Ising model on the pyrochlore lattice, with J₁, J₂, J₃, Y and h

The infinite pyrochlore lattice has sites (0,0,0), (1,1,0), (1,0,1), (0,1,1), repeated with periods (2,2,0), (2,0,2) and (0,2,2), with metric R² = x² + y² + z². Each site has a spin σ = ±1, and H = Σ J σᵢσⱼ + Σ Y σᵢσⱼσₖσₗ − Σ h σᵢ, counting each pair once, with couplings labelled by symmetry class. Y acts on every image of the regular tetrahedron (0,0,0), (1,1,0), (1,0,1), (0,1,1) (1/2 per site).

class | R² | example | pairs per site
1 | 2 | (0,0,0) to (1,1,0) | 3
2 | 6 | (0,0,0) to (2,−1,1) | 6
3 | 8 | (0,0,0) to (−2,2,0), no site at its midpoint | 3

Bound the ground-state energy per site, E₀, for (J₁, J₂, J₃, Y, h) = (5, −1, 1, 1, 15), (3, −1, 1, −1, 2), (4, 1, 2, 1, 4), (4, 2, 1, −1, 15) and (−8, 4, 2, 1, 1).

With spatial averages M = ⟨σ⟩, C = ⟨σᵢσⱼ⟩ and U = ⟨σᵢσⱼσₖσₗ⟩, the energy per site is E = 3J₁C₁ + 6J₂C₂ + 3J₃C₃ + (1/2)YU − hM. An inequality that holds in every state of a small cluster can be averaged over all the cluster's symmetry images. That makes it a linear constraint on these moments in any configuration, periodic or not. Below, a, b, c, … are the values on a cluster's sites, in order, and brackets give the classes of their pairs. Each step adds a constraint that the last optimum violates, and minimizes E again. The steps were picked from a wider search, with the final certificate known.

For (5, −1, 1, 1, 15), E = −15M + 15C₁ − 6C₂ + 3C₃ + (1/2)U. Term by term, E ≥ −79/2 at the moments (M, C₁, C₂, C₃, U) = (1, −1, 1, −1, −1).
On the pair a (0,0,0), b (1,1,0) [in class 1], L₁ = ⟨(1−a)(1−b)⟩ = 1 − 2M + C₁ ≥ 0. It was −2 at the last optimum; now linear programming gives E ≥ −49/2 at (0, −1, 1, −1, −1).
On the triangle a (0,0,0), b (1,1,0), c (2,−1,1) [ab in class 1; ac, bc in 2], ⟨(a+b−c)²⟩ = 3 + 2C₁ − 4C₂ ≥ 1, as the sum is odd, so L₂ = 1 + C₁ − 2C₂ ≥ 0. It was −2; now E ≥ −37/2 at (0, −1, 0, −1, −1).
On (0,0,0), (1,1,0), (1,0,1) [all pairs in class 1], (a+b+c)² ≥ 1 gives L₃ = 1 + 3C₁ ≥ 0. It was −2; now E ≥ −31/2 at (1/3, −1/3, 1/3, −1, −1).
On (0,0,0), (−2,2,0) [in class 3], L₄ = ⟨(1−a)(1−b)⟩ = 1 − 2M + C₃ ≥ 0. It was −2/3; now E ≥ −27/2 at (1/3, −1/3, 1/3, −1/3, −1).
On the regular tetrahedron a (0,0,0), b (1,1,0), c (1,0,1), d (0,1,1) [all pairs in class 1], ⟨(a+b+c+d−1)²⟩ = 5 − 8M + 12C₁ ≥ 1, so L₅ = 1 − 2M + 3C₁ ≥ 0. It was −2/3; now E ≥ −11 at (1/2, 0, 1/2, 0, −1).
The certificate is E + 11 = (3/4)L₁ + 3L₂ + 3L₄ + (15/4)L₅ + (1/2)(1 + U), in which no term is negative. From above, a search of periodic cells suggests σ = −1 only at (0,0,0), (3,2,1), (1,3,2), (2,1,3), with periods (4,0,0), (0,4,0), (0,0,4) (16-site cell). Per cell 24 of 48, 24 of 96 and 24 of 48 pairs are antiparallel, which matches the optimum, so E₀ = −11.
Relative to the ordering energy (a uniformly random configuration’s energy minus this one’s), 11, the gap went 259%, 123%, 68%, 41%, 23%, 0, and dropping one constraint reopens it to 4.5% (L₁), 32% (L₂), 27% (L₄) or 23% (L₅). For general couplings the multipliers are (3h − 6J₁ − 6J₂ − 18J₃)/4 on L₁, −3J₂ on L₂, 3J₃ on L₄, (6J₁ + 6J₂ + 6J₃ − h)/4 on L₅ and Y/2 on (1 + U). Varying h alone, the proof holds for 14 ≤ h ≤ 30.

For (3, −1, 1, −1, 2), E = −2M + 9C₁ − 6C₂ + 3C₃ − (1/2)U. With L₁ to L₅, E ≥ −17/2 at (0, −1/3, 1/3, −1, 1).
On (2,2,0), (0,1,1), (2,0,2) [ab, bc in 2; ac in 3], (a−b+c)² ≥ 1 gives L₆ = 1 − 2C₂ + C₃ ≥ 0. It was −2/3; now E ≥ −13/2 at (0, −1/3, 1/3, −1/3, 1).
The certificate is E + 13/2 = 2L₃ + L₅ + 3L₆ + (1/2)(1 − U). Take σ = −1 only where 2x + y ≡ 0, 1 mod 4 (8-site cell). Per cell 16 of 24, 16 of 48 and 16 of 24 pairs are antiparallel, which matches the optimum, so E₀ = −13/2.
Relative to the ordering energy, 13/2, the gap went 31%, 0, and dropping one constraint reopens it to 62% (L₃), 10% (L₅) or 31% (L₆). The simpler choice of σ = −1 only where z ≡ 1 mod 2 (4-site cell) has moments (0, −1/3, −1/3, 1, 1), so the certificate's nonzero term is L₆ = 8/3, and it lies 3·(8/3) = 8 above the lower bound.

For (4, 1, 2, 1, 4), E = −4M + 12C₁ + 6C₂ + 6C₃ + (1/2)U. With L₁ to L₆, E ≥ −33/2 at (0, −1/3, −1, −1, −1).
On (0,0,0), (−2,2,0), (−2,0,2) [all pairs in class 3], (a+b+c)² ≥ 1 gives L₇ = 1 + 3C₃ ≥ 0. It was −2; now E ≥ −25/2 at (0, −1/3, −1, −1/3, −1).
On (2,2,0), (1,0,1), (3,1,2) [all pairs in class 2], (a+b+c)² ≥ 1 gives L₈ = 1 + 3C₂ ≥ 0. It was −2; now E ≥ −17/2 at (0, −1/3, −1/3, −1/3, −1).
On the regular tetrahedron a (0,0,0), b (1,1,0), c (1,0,1), d (0,1,1) [all pairs in class 1; abcd in U], ⟨(1−a)(1−b)(1−c)(1−d) + (1+a)(1+b)(1+c)(1+d)⟩ = 2 + 12C₁ + 2U, so L₉ = 1 + 6C₁ + U ≥ 0. It was −2; now E ≥ −15/2 at (0, −1/3, −1/3, −1/3, 1).
On a (1,1,0), b (2,2,0), c (1,0,1), d (2,0,2), e (0,2,2) [ab, ac, cd in 1; ad, ae, bc, ce in 2; bd, be, de in 3], ⟨(a+b+c+d+e)²⟩ = 5 + 6C₁ + 8C₂ + 6C₃ ≥ 1, so L₁₀ = 2 + 3C₁ + 4C₂ + 3C₃ ≥ 0. It was −4/3; now E ≥ −35/6 at (1/3, −1/9, −1/6, −1/3, −1/3).
On the tetrahedron a (−1,−1,0), b (0,0,0), c (1,0,1), d (0,1,1) [ab, bc, bd, cd in 1; ac, ad in 2], ⟨(a+b+c+d−1)²⟩ = 5 − 8M + 8C₁ + 4C₂ ≥ 1, so L₁₁ = 1 − 2M + 2C₁ + C₂ ≥ 0. It was −1/18; now E ≥ −81/14 at (2/7, −1/7, −1/7, −1/3, −1/7).
On a (1,1,0), b (2,2,0), c (1,0,1), d (0,1,1), e (2,0,2), f (0,2,2) [ab, ac, ad, cd, ce, df in 1; ae, af, bc, bd, cf, de in 2; be, bf, ef in 3], ⟨(a+b+c+d+e+f−1)²⟩ = 7 − 12M + 12C₁ + 12C₂ + 6C₃ ≥ 1, so L₁₂ = 1 − 2M + 2C₁ + 2C₂ + C₃ ≥ 0. It was −10/21; now E ≥ −11/2 at (0, −1/3, 0, −1/3, 1).
The certificate is E + 11/2 = (5/6)L₇ + (13/12)L₉ + (1/2)L₁₀ + 2L₁₂ + (7/12)(1 − U). Take σ = −1 only at (0,0,0), (1,5,0), (1,0,1), (3,2,1), (2,3,1), (0,5,1), (0,2,2), (1,3,2), with periods (2,0,2), (2,4,−2), (−2,4,2) (16-site cell). Per cell 32 of 48, 48 of 96 and 32 of 48 pairs are antiparallel, which matches the optimum, so E₀ = −11/2.
Relative to the ordering energy, 11/2, the gap went 200%, 127%, 55%, 36%, 6.1%, 5.2%, 0, and dropping one constraint reopens it to 9.9% (L₇), 18% (L₉), 12% (L₁₀) or 5.2% (L₁₂). As M = −(1/12)L₇ + (1/24)L₉ + (1/4)L₁₀ − (1/2)L₁₂ + (1/24)(1 − U), any configuration within ε of E₀ has −(1/4)ε ≤ M ≤ (1/2)ε.

For (4, 2, 1, −1, 15), E = −15M + 12C₁ + 12C₂ + 3C₃ − (1/2)U. With L₁ to L₁₂, E ≥ −19/2 at (2/3, 1/3, −1/3, 1/3, 1).
On (0,0,0), (2,−1,1) [in class 2], L₁₃ = ⟨(1−a)(1−b)⟩ = 1 − 2M + C₂ ≥ 0. It was −2/3; now E ≥ −17/2 at (1/3, 0, −1/3, 1/3, 1).
On a (2,1,−1), b (1,2,−1), c (0,0,0), d (1,1,0), e (2,2,0), f (1,0,1), g (0,1,1), add these lines, whose means follow the arrows:
  −4(a + b + c + e + f + g) − 8d → −32M
  3(ad + bd + cd + de + df + dg) + ab + ae + be + cf + cg + fg → 24C₁
  2(ac + af + bc + bg + ef + eg) → 12C₂
  −(abde + cdfg) → −2U
Over 2⁷ states the least sum is −14, so L₁₄ = 7 − 16M + 12C₁ + 6C₂ − U ≥ 0. It was −4/3; now E ≥ −47/6 at (1/3, 0, −1/3, 1/3, −1/3).
The certificate is E + 47/6 = (5/6)L₈ + 3L₁₂ + (1/2)L₁₃ + (1/2)L₁₄. Take σ = −1 only where z ≡ 0 mod 3 (12-site cell). Per cell 16 of 36, 48 of 72 and 16 of 36 pairs are antiparallel, and the moments are (1/3, 1/9, −1/3, 1/9, 1), so E₀ = −47/6.
Relative to the ordering energy, 47/6, the gap went 21%, 8.5%, 0, and dropping one constraint reopens it to 21% (L₈), 21% (L₁₂), 3.7% (L₁₃) or 8.5% (L₁₄). The simpler choice of σ = −1 only where z ≡ 1 mod 2 (4-site cell) has moments (0, −1/3, −1/3, 1, 1), so the certificate's nonzero terms are L₁₂ = 2/3 and L₁₃ = 2/3, and it lies 3·(2/3) + (1/2)·(2/3) = 7/3 above the lower bound.

For (−8, 4, 2, 1, 1), E = −M − 24C₁ + 24C₂ + 6C₃ + (1/2)U. With L₁ to L₁₄, E ≥ −209/6 at (1/3, 1, −1/3, −1/3, −1).
On (−1,−1,0), (0,0,0), (1,0,1) [ab, bc in 1; ac in 2], (a−b+c)² ≥ 1 gives L₁₅ = 1 − 2C₁ + C₂ ≥ 0. It was −4/3; now E ≥ −113/6 at (1/3, 1/3, −1/3, −1/3, −1).
On the tetrahedron a (0,0,0), b (−2,2,0), c (0,1,1), d (−2,0,2) [ac in 1; bc, cd in 2; ab, ad, bd in 3], ⟨(a+b+c+d−1)²⟩ = 5 − 8M + 2C₁ + 4C₂ + 6C₃ ≥ 1, so L₁₆ = 2 − 4M + C₁ + 2C₂ + 3C₃ ≥ 0. It was −2/3; now E ≥ −56/3 at (1/6, 1/3, −1/3, −1/3, −1).
On the regular tetrahedron a (0,0,0), b (1,1,0), c (1,0,1), d (0,1,1), add:
  −(ab + ac + ad + bc + bd + cd) → −6C₁
  3abcd → 3U
Over 2⁴ states the least sum is −3, so L₁₇ = 1 − 2C₁ + U ≥ 0. It was −2/3; now E ≥ −55/3 at (1/6, 1/3, −1/3, −1/3, −1/3).
On a cluster of 9 sites, optimized weights (not listed), checked on all 2⁹ states, give L₁₈ = 16 − 26C₁ + 25C₂ + U ≥ 0. It was −4/3; now E ≥ −53/3 at (1/6, 1/3, −1/3, −1/3, 1).
On the sites of L₁₄, add:
  4d − 2(a + b + c + e + f + g) → −8M
  ab + ae + be + cf + cg + fg − 3(ad + bd + cd + de + df + dg) → −12C₁
  2(ac + af + bc + bg + ef + eg) → 12C₂
  −(abde + cdfg) → −2U
Over 2⁷ states the least sum is −10, so L₁₉ = 5 − 4M − 6C₁ + 6C₂ − U ≥ 0. It was −2/3; now E ≥ −35/2 at (0, 1/3, −1/3, −1/3, 1).
The certificate is E + 35/2 = 2L₇ + (15/52)L₈ + (45/52)L₁₈ + (1/4)L₁₉ + (3/26)(1 − U). Take σ = −1 only where y ≡ 0, 3 mod 4 (8-site cell). Per cell 8 of 24, 32 of 48 and 16 of 24 pairs are antiparallel, which matches the optimum, so E₀ = −35/2.
Relative to the ordering energy, 35/2, the gap went 99%, 7.6%, 6.7%, 4.8%, 0.95%, 0, and dropping one constraint reopens it to 10% (L₇), 0.48% (L₈), 4.8% (L₁₈) or 0.95% (L₁₉). As M = (1/52)L₈ + (3/52)L₁₈ − (1/4)L₁₉ + (4/13)(1 − U), any configuration within ε of E₀ has −ε ≤ M ≤ (8/3)ε.

The searches whose results were kept took 1 s.